Free energy of a spin-1/2 Heisenberg cluster of seven sites

Quantum spins a, b, c, d, e, f, g of size 1/2 have H = ΣJ S·S′ = a·b + a·c + a·d + a·e − (b·d + b·f + c·d + c·f + f·g). With ħ and Boltzmann's constant 1, bound F = −T ln Z at T = 1.

Bounds are rounded outwards (lower ones down, upper ones up), and the gaps between them come from the printed numbers.

There are 2⁷ = 128 states. With X = S(S + 1) = 3/4, the means mₙ of Hⁿ over them are m₁ = 0, m₂ = ΣJ²XX′/3 = (4×(3/4)² + 5×(3/4)²)/3 = 27/16 and, with two triangles, abd and acd, m₃ = (2/3)ΣΠ(JX) − ΣJ³XX′/6 = (2/3)(−2×27/64) − (−9/16)/6 = −15/32. Exact integer traces give the next ones as 1965/256, −1095/256, 181287/4096, −268149/8192.

Adding angular momenta, a·(b + c + d + e) ≥ −3/2, −d·(b + c) ≥ −1/2 and −f·(b + c + g) ≥ −3/4, so H ≥ −11/4. Likewise a·(b + c + d + e) ≤ 1, −d·(b + c) ≤ 1 and −f·(b + c + g) ≤ 5/4, so H ≤ 13/4.

Z/128 is the mean over the spectrum of φ(x) = exp(−x), whose derivatives alternate in sign. A Gauss, Radau or Lobatto rule replaces the spectrum by a few weighted nodes with the same first K moments. It fixes none, one or both of those two ends as nodes, and the others are the roots of an orthogonal polynomial. By Hermite's remainder it overestimates Z if it has a node at −11/4, and otherwise underestimates it.
K = 2: Radau gives (27/148) φ(−11/4) + (121/148) φ(27/44) ≈ 2.8537 + 0.4426, so F ≥ −6.045.
   Radau gives (169/196) φ(−27/52) + (27/196) φ(13/4) ≈ 1.449 + 0.005, so F ≤ −5.226.
K = 3: Lobatto gives (11/85) φ(−11/4) + 0.8060 φ(21/116) + (23/356) φ(13/4) ≈ 2.024 + 0.673 + 0.003, so F ≥ −5.846.
   Gauss, from the roots of 144x² + 40x − 243, gives 0.4468 φ((−5 − 2√553)/36) + 0.5532 φ((−5 + 2√553)/36) ≈ 1.896 + 0.172, so F ≤ −5.578.
K = 4: Radau, from the roots of 1472x² − 1796x − 1131, gives (451/4980) φ(−11/4) + 0.59787 φ(−0.4579) + 0.31157 φ(1.678) ≈ 1.417 + 0.945 + 0.058, so F ≥ −5.736.
   Radau, from the roots of 256x² + 308x − 309, gives 0.2974434 φ(−1.854123) + 0.66634 φ(0.65100) + (41/1132) φ(13/4) ≈ 1.900 + 0.348 + 0.001, so F ≤ −5.662.
K = 5: Lobatto, from the roots of 8580x² − 3251x − 7899, gives 0.07810 φ(−11/4) + 0.4616 φ(−0.7886) + 0.4405 φ(1.167) + 0.01983 φ(13/4) ≈ 1.222 + 1.016 + 0.137 + 0.001, so F ≥ −5.718.
   Gauss, from the roots of 14432x³ + 4160x² − 64490x − 255, gives 0.17560 φ(−2.2611) + 0.6223 φ(−0.003953) + 0.2021 φ(1.977) ≈ 1.685 + 0.625 + 0.028, so F ≤ −5.701.
K = 6: Radau, from the roots of x³ − 1.2093x² − 2.6414x + 1.1329, gives 0.063887 φ(−11/4) + 0.2497 φ(−1.356) + 0.54665 φ(0.3830) + 0.13973 φ(2.182) ≈ 0.999 + 0.969 + 0.373 + 0.016, so F ≥ −5.710.
   Radau, from the roots of x³ + 1.08452x² − 3.51052x − 0.978799, gives 0.14436 φ(−2.3846) + 0.5545 φ(−0.2627) + 0.2897 φ(1.563) + 0.01146 φ(13/4) ≈ 1.567 + 0.721 + 0.061 + 0.0004, so F ≤ −5.706.

Twenty traces took <0.01 s. Gaps are relative to −T ln 128 − F, which is 0.856 at the last row's midpoint.
K | F ≥ | F ≤ | gap
6 | −5.7093 | −5.7061 | 0.37%
7 | −5.70827 | −5.70771 | 0.065%
8 | −5.707983 | −5.707897 | 0.010%
9 | −5.707959 | −5.707946 | 0.0015%
10 | −5.7079516 | −5.7079501 | 0.00018%
11 | −5.70795122 | −5.70795107 | 1.8×10⁻⁵%
For the lower bound at K = 6, the bond-by-bond floor −17/4 gives −5.7140, and the floor −2.72 from a certified diagonalization gives −5.7092.

The susceptibility has χT = tr M²e^(−H/T)/Z, with M = ΣSᶻ. The same rules bound that trace, on the spectrum weighted by M², and it is divided by the opposite bound on Z. The mean of M² over all states is ΣX/3 = 7/4, that of M²H is (2/9)ΣJXX′ = −1/8, and higher powers of H give 177/64, −29/16, 14179/1024, −33191/2048. With K = 12:
T | F ≥ | F ≤ | χT ≥ | χT ≤
4 | −19.624 | −19.623 | 1.776 | 1.777
2 | −10.139 | −10.138 | 1.800 | 1.801
1 | −5.708 | −5.707 | 1.884 | 1.885
1/2 | −3.897 | −3.896 | 2.176 | 2.177
1/4 | −3.220 | −3.218 | 2.57 | 2.60